Temple's bound for LiHeH⁵⁺ as a piece of the square lattice

Nuclei 1–3, of charges 2, 1, 3, are fixed in the xy plane at (0,0), (0,1) and (1,1), in units of 1.2. An electron in ℝ³, at distances r₁, r₂, r₃ from them, has H = −½Δ − 2/r₁ − 1/r₂ − 3/r₃ in atomic units. We enclose its ground energy E from a trial function's mean ⟨H⟩ and variance σ².

Bounds are rounded outwards (lower ones down, upper ones up), and gaps come from the printed numbers. Each basis's ⟨H⟩ and Eckart's numerator are rounded up, and ρ and Eckart's denominator down.

The point group is Cs, and no two sites are equivalent. The distances, which the sums use unrounded, are
site | to 1 | to 2 | to 3 | others' charge/distance, summed | ⟨H⟩ in its 1s orbital
1 | 0 | 1.2 | 1.70 | 2.60 | −4.57
2 | 1.2 | 0 | 1.2 | 4.17 | −3.84
3 | 1.70 | 1.2 | 0 | 2.01 | −6.51

The ground state has no node, so the group leaves it unchanged, and all trial functions below are invariant too. If ρ is at most the next level of that symmetry, then ⟨(H−E)(H−ρ)⟩ ≥ 0, so E ≥ ⟨H⟩ − σ²/(ρ − ⟨H⟩) once ⟨H⟩ < ρ. Birman–Schwinger with N Sturmian shells on each of the 3 sites and a bounded tail certifies these floors under the first three such levels:
N | lowest | second | third | time
2 | −8.05 | −5.69 | −4.09 | 10 ms
4 | −6.91 | −4.84 | −3.41 | 10 ms
6 | −6.71 | −4.72 | −3.34 | 40 ms
8 | −6.64 | −4.69 | −3.32 | 0.1 s
12 | −6.60 | −4.67 | −3.31 | 1.4 s
13 | −6.593 | −4.667 | −3.304 | 2.7 s
So take ρ = −4.67.

As a first trial function u, add up
e^(−4r₂²);
2e^(−0.8r₃²) + 10e^(−4r₃²) + 8e^(−25r₃²).
With T = −½Δ and V = T − H, normalized u has ⟨T⟩ = 4.59, ⟨V⟩ = 11.05, ‖Tu‖² = 76.1, 2⟨Tu,Vu⟩ = 209.4 and ⟨V²⟩ = 195.4. So ⟨H⟩ is in [−6.46, −6.45] and σ² = ‖Hu‖² − ⟨H⟩² ≈ 76.1 − 209.4 + 195.4 − 41.7, from unrounded integrals, is at most 20.5, which gives E ≥ −6.46 − 20.5/1.78 ≥ −18.0.

Now give each site Gaussians with exponents 0.2×2.5ʲ, j = 0–31 for s, 1–10 for p, 1–6 for d and 2–4 for f, and keep their combinations of that symmetry; the interval integrals take 1.6 s. Temple uses the Ritz vector, and Lehmann's bound is Temple's maximized over the basis, which grows in j or in angular momentum, whichever gives the smaller σ². The split is the percentage of σ² within 0.04 of a site, from 0.04 to 0.4, and beyond 0.4 (uncertified).
basis | size | ⟨H⟩ | σ² ≤ | split | Temple | Lehmann | its gap/(−E)
s, j≤3 | 12 | −6.120 | 19.3 | 38/53/9 | −19.44 | −14.37 | 126%
s, j≤6 | 21 | −6.529 | 14.9 | 86/13/1 | −14.55 | −11.01 | 68%
s, j≤10 | 33 | −6.541 | 3.14 | 94/2/4 | −8.22 | −7.89 | 21%
s, j≤15 | 48 | −6.542 | 0.489 | 64/6/30 | −6.81 | −6.79 | 3.8%
s, j≤20 | 63 | −6.5420 | 0.210 | 15/15/70 | −6.655 | −6.626 | 1.3%
sp, j≤20 | 123 | −6.5718 | 0.0488 | 64/5/31 | −6.598 | −6.596 | 0.37%
sp, j≤25 | 138 | −6.57186 | 0.0208 | 17/11/72 | −6.5828 | −6.5797 | 0.12%
spd, j≤25 | 192 | −6.57315 | 0.00497 | 64/6/30 | −6.5758 | −6.5756 | 0.037%
spd, j≤31 | 210 | −6.573156 | 0.00206 | 13/15/72 | −6.57424 | −6.57397 | 0.012%
spdf, j≤31 | 246 | −6.573215 | 0.000636 | 36/14/50 | −6.57355 | −6.57349 | 0.0042%
In the last row Temple's bound is 0.000636/1.90 ≈ 0.00033 under ⟨H⟩, and beats the Sturmian floor −6.593.

Raising the top exponent from 1907 to 186265 divides σ² by 6.4 and lifts Temple's bound by 1.4, while the unrounded ⟨H⟩ moves by 6×10⁻⁵. A missing cusp costs variance in proportion to (charge × ψ)² at the site. The best ψ has |ψ| = 0.17 at {1}, |ψ| = 0.22 at {2} and |ψ| = 2.9 at {3}, which, counting every site, predicts shares of <1%, <1% and 100%; within 0.04 of the sites, the row s, j≤10 has <1%, <1% and 100%. In the row s, j≤6, Lehmann's vector cuts Temple's error, measured from −6.573215, 1.8-fold although only 64% of it is the wanted state; 29% is the last row's second Ritz state, at −4.66.

Leaving out some of the 246 functions moves the two unrounded bounds as follows:
left out | ⟨H⟩ rises by | Lehmann falls by
j>10 | 5.8×10⁻⁵ | 0.85
exponents up to 0.5 | 0.00084 | 0.0021
p | 0.0076 | 0.015
d | 0.0011 | 0.0039
f | 6.0×10⁻⁵ | 0.00048
those on {1} | 0.0024 | 0.0012
those on {2} | 0.0019 | 0.0043
those on {3} | 0.94 | 0.54

With ρ = −5.69 from N = 2, Temple's last gap would be 0.00072 in place of 0.00033. Lehmann's method with two levels under ρ = −3.31 gives E ≥ −6.57338. Its floor for the second level of this symmetry, with the second Ritz value, puts that level in [−4.65802, −4.65778], which is [1.91519, 1.91560] above E. By Eckart's inequality, at most (⟨H⟩ − E)/(ρ − E) ≤ 0.00017/1.90 ≤ 9.0×10⁻⁵ of the last Ritz vector's squared norm lies outside the true state. Altogether −6.57338 ≤ E ≤ −6.573215.